Weighted clusters for a compass-type model on the triangle-decorated diamond lattice, K = (−1, −1, −1)

Spins 1/2 with Pauli matrices σ = (X, Y, Z) sit on the infinite diamond lattice with an extra site joined to both ends of every bond. Its 3D cell has six sites (A1, A2, B1 to B4), and A2(0,1,0) is A2 shifted by (0,1,0) cells. Each cell's twelve bonds form three symmetry classes:
class 1, K₁ = −1: x-bonds A1–A2, A1–A2(0,1,0); y-bonds A1–A2(1,0,0), A1–A2(0,0,−1) (original bonds, making a connected net)
class 2, K₂ = −1: z-bonds A1–B3(0,1,0), A1–B4(0,0,−1), A2–B1, A2–B2(−1,0,0) (making three-site paths)
class 3, K₃ = −1: x-bonds A1–B2, A2–B4; y-bonds A1–B1, A2–B3 (making three-site paths)
H = Σ K σᵞᵢσᵞⱼ counts each bond once. Here γ is the bond's own axis. Bound the ground-state energy per site, e.

Bounds are rounded outwards (lower ones down, upper ones up). Gaps and percentages come from the printed numbers.

Let k₁, k₂, k₃ be the means of ⟨σᵞσᵞ⟩ over each class. Then e = −(2/3)k₁ − (2/3)k₂ − (2/3)k₃. A symmetry that permutes the bonds' axes permutes X, Y and Z with them, by a rotation that includes time reversal if the permutation is odd. A site's half of its bonds splits by axis into anticommuting sums, with norms (1.5, 1.5, 1) at A1 and (0.5, 0.5) at B1. Their squares add, so e ≥ −(1/3)√(1.5² + 1.5² + 1²) − (2/3)√(0.5² + 0.5²) ≥ −1.2532.

Any state bounds e from above. These repeat a unit along the given cell vectors, perhaps with commuting or disjoint gates on top, so that interval arithmetic can evaluate them on the infinite lattice.
optimized unit | repeated by | e ≤
six unentangled spins | (1,0,0) (0,1,0) (0,0,1) | −0.8047
six spins with 12 commuting gates exp(−iθSᶻSᶻ), one a bond, in local axes | (1,0,0) (0,1,0) (0,0,1) | −0.8981
one 16-site and one 8-site cluster | (1,0,0) (1,−1,1) (0,2,2) | −0.8701
one 16-site and one 8-site cluster joined by five 4-site gates | (1,0,0) (1,−1,1) (0,2,2) | −0.9074

For Anderson's cluster bound, spread one cell's total couplings, −4 for k₁, −4 for k₂ and −4 for k₃, over the matching terms in a cluster, to make an operator W. Averaged over its symmetry copies, ⟨W⟩ = 6e in the ground state, so e ≥ λ/6 for its lowest eigenvalue λ. The weights can be tuned, and other terms added with weights that cancel over equivalent places, since neither changes that average. These are five of 46 clusters tried with tuned weights, each the best trade-off of bound and simplicity in its size range, except V, picked as a weaker contrast:
I, B1 with its two neighbours and two further sites: B1, A1, A2, B3, A1(0,−1,0)
II, B1 with its two neighbours and four further sites: B1, A1, A2, B2(−1,0,0), A1(−1,0,0), B3, A1(0,−1,0)
III, B1 with its two neighbours and six further sites: B1, A1, A2, B2(−1,0,0), A1(−1,0,0), B3, A1(0,−1,0), B3(0,1,0), A2(0,1,0)
IV, A1 with its eight neighbours and two further sites: A1, A2, A2(1,0,0), B1, B2, A2(0,1,0), A2(0,0,−1), B3(0,1,0), B4(0,0,−1), B3, B4(1,0,0)
V, A1 with its eight neighbours and two further sites: A1, A2, A2(1,0,0), B1, B2, A2(0,1,0), A2(0,0,−1), B3(0,1,0), B4(0,0,−1), B3(0,0,−1), B4(0,1,0)

The table has certified lower bounds on e, with the number of free weights in brackets. The gap is from a row's best bound to the best trial state's energy, relative to that energy's magnitude, 0.9074.
cluster | sites | bonds by class | equal weights | tuned weights | added pair terms | added four-site terms | gap | seconds
I | 5 | 2+2+2 | −1.1005 | −1.0673 (3) | −1.0673 (9) | none free | 18% | 0.1
II | 7 | 3+3+3 | −1.0674 | −1.0373 (6) | −1.0373 (23) | not run | 14% | 0.2
III | 9 | 4+4+4 | −1.0558 | −1.0206 (9) | −1.0160 (44) | not run | 12% | 1
IV | 11 | 4+4+6 | −1.0257 | −0.9990 (4) | −0.9990 (18) | not run | 10% | 2
V | 11 | 4+4+6 | −1.1291 | −1.0260 (4) | −0.9864 (18) | not run | 8.7% | 4
On V, tuned weights close 47% of the gap from −1.1291 and added pair terms 18%.

Number the sites of IV from 1 to 11. Each row's terms share its weight evenly.
for | terms | equal weight | mean in a ground state of that W | tuned weight
k₁ | 1–2, 1–3 | −2 | 0.380 | −2.5
k₁ | 1–6, 1–7 | −2 | 0.489 | −1.5
k₂ | 1–8, 1–9 | −2 | 0.449 | −2.5
k₂ | 2–4, 3–5 | −2 | 0.636 | −1.5
k₃ | 1–4, 1–5 | −4/3 | 0.446 | −2.2
k₃ | 2–10, 3–11 | −4/3 | 0.610 | −0.8
k₃ | 6–8, 7–9 | −4/3 | 0.627 | −1
Equal weights let k₂ be 0.449 on 1–8 but 0.636 on the equivalent 2–4. Tuning gives these two terms the weights −1.3 and −0.75, and both means become 0.500 in a mixture of the tuned W's lowest states. With these rounded weights, interval Cholesky factorization proves W ≥ −5.9944, so e ≥ −0.9991. The table's −0.9990 comes from a separate certificate, with the weights tuned to seven decimals.

The best lower bound is the table's entry for V with added pair terms, whose certificate isn't printed. So −0.9864 ≤ e ≤ −0.9074, which is 0.1027 to 0.1817 below the unentangled state's −0.8047.
uncertified mean | optimum of cluster V | best trial state | difference × coefficient in e
k₁ | 0.4535 | 0.4469 | 0.0044
k₂ | 0.4974 | 0.3061 | 0.1275
k₃ | 0.5286 | 0.6081 | −0.0530
The last column adds up to 0.0789, which differs from cluster V's gap of 0.0790 owing to rounding.

Retuning cluster IV, without added terms, at other values of K₂ gives these bounds, beside its uncertified means:
K₂ | e ≥ | k₁ | k₂ | k₃
−1.75 | −1.3349 | 0.29 | 0.81 | 0.30
−1.5 | −1.2065 | 0.35 | 0.73 | 0.36
−1.25 | −1.0931 | 0.42 | 0.63 | 0.44
−0.75 | −0.9264 | 0.53 | 0.37 | 0.58
−0.5 | −0.8751 | 0.56 | 0.25 | 0.63
0 | −0.8342 | 0.58 | −0.0003 | 0.67
Used as a trial state at another K₂, the original ground state has energy e + ((2/3)k₂)(K₂ + 1), which can't be below that row's bound. Since e ≤ −0.9074, K₂ = 0 gives k₂ ≥ (−0.8342 + 0.9074)/(2/3) ≥ 0.109 and K₂ = −1.75 gives k₂ ≤ (−1.3349 + 0.9074)/(−0.5) ≤ 0.855.